A donor in a parabolic wire and a transverse magnetic field

The confinement has ω_x = 2 and ω_z = 2, and B = 0.5 lies along z. In effective atomic units and without spin, H = ½(p + A)² + 2x² + 2z² − 1/r, with A = (0, ½x, 0). Enclose E, the lowest level with odd parity under (x, y) → (−x, −y) and even parity under z → −z, in the 3D continuum.

Bounds, including intermediate ones, are rounded outwards (lower ones down, upper ones up), and each ε up to which W ≥ 0 is proved is rounded down. Gaps and percentages come from the printed numbers.

Expanded, H = H₀ − 1/r with H₀ = ½p² + 2.125x² + 2z² + ½x p_y. Its normal modes have Ω⁴ − 4.25Ω² = 0, or Ω = 0 and 2.062; Ω = 2 along z. So its spectrum in the sector starts at E₀ ≈ 2.031.

By the diamagnetic inequality, 0.28(p + A)² − 1/r ≥ −0.5/0.56. The rest of H is at least 1.3357, so E ≥ 0.4428. Giving 0.155p² to the attraction puts its level n = 2 at −0.125/0.31. Then H₀ − 0.155p² has Ω⁴ − 2.9325Ω² = 0, or Ω = 0 and 1.71245; Ω = 1.66132 along z, so it's at least 1.6868. Together, E ≥ 1.2835. From above, the trial function r e^(−λr) with nℓ, m = 2p, −1 has ⟨H⟩ = 0.5λ² − 0.5λ − 0.25 + 9.375/λ², and λ = 2.2 gives E ≤ 3.0070.

To prove E ≥ ε, show that H − ε has no negative eigenvalue. For a share t of the kinetic energy, write H − ε = [t(p² + λ²)/2 − 1/r] + W. The bracket is diagonal in the Sturmians, which are Coulomb functions with the common exponent λ and ⟨1/r⟩ = 1. Its entries are tλn − 1, with n = radial nodes + ℓ + 1, so only the first few are negative. If W ≥ 0, then W ≥ WP(PWP)⁻¹PW for any projector P (Aronszajn), and with P on a few Sturmians that leaves a finite matrix.

Now P takes all Sturmians with n ≤ N. The upper bound is Rayleigh–Ritz's in the same shells, with its own λ, and both are checked in interval arithmetic.
N | functions | λ | t | lower | upper | gap/binding | seconds, given λ
2 | 2 | 2.4 | 0.16 | 1.40 | 2.51 | 3.2 | 0.03
3 | 4 | 1.8 | 0.22 | 1.43 | 2.32 | 2.6 | 0.03
4 | 10 | 2.5 | 0.124 | 1.50 | 1.94 | 1.3 | 0.04
6 | 28 | 3 | 0.082 | 1.56 | 1.78 | 0.63 | 0.04
8 | 60 | 3 | 0.075 | 1.614 | 1.724 | 0.32 | 0.06
11 | 140 | 3 | 0.069 | 1.645 | 1.700 | 0.16 | 0.1
15 | 336 | 3 | 0.065 | 1.667 | 1.685 | 0.052 | 0.7
17 | 480 | 3 | 0.064 | 1.6724 | 1.6823 | 0.028 | 1
With E₀ ≈ 2.03078, the binding energy obeys 0.3484 ≤ E₀ − E ≤ 0.3584, and relative gaps use its lower end. The earlier lower bounds fall short of the best upper one by 356% (diamagnetic inequality) and 114% (shared kinetic energy).

Keeping only the lowest angular momenta, at N = 11 and the same λ, with t searched afresh:
max ℓ | its weight in ψ at N = 17 (uncertified) | lower | upper
1 | 0.6407 | 1.42 | 2.26
3 | 0.2416 | 1.53 | 1.89
5 | 0.0800 | 1.587 | 1.768
7 | 0.0260 | 1.623 | 1.720

At N = 11 and λ = 3, a small t leaves more Sturmians with tλn < 1, and a large t makes W ≥ 0 fail sooner:
t | 1/(tλ) | W ≥ 0 is proved up to ε = | lower
0.007 | 47.6 | 1.9921 | none found
0.02 | 16.7 | 1.9203 | none found
0.04 | 8.33 | 1.8097 | 1.40
0.069 | 4.83 | 1.6489 | 1.645
0.13 | 2.56 | 1.3091 | 1.309

The best Ritz function's moments (uncertified), with the first trial's in brackets, are ⟨1/r⟩ ≈ 0.594 (1.10), ⟨x²⟩ ≈ 0.244 (0.620), ⟨y²⟩ ≈ 4.92 (0.620), ⟨z²⟩ ≈ 0.243 (0.310) and ⟨L_z⟩ ≈ −0.00599 (−1.00).

Other levels, bounded the same way:
sector | level | lower | upper | level − E ≥ | ≤
even m, even in z | 1 | 0.73608 | 0.73610 | −0.94622 | −0.93630
even m, odd in z | 1 | 3.23446 | 3.23495 | 1.55216 | 1.56255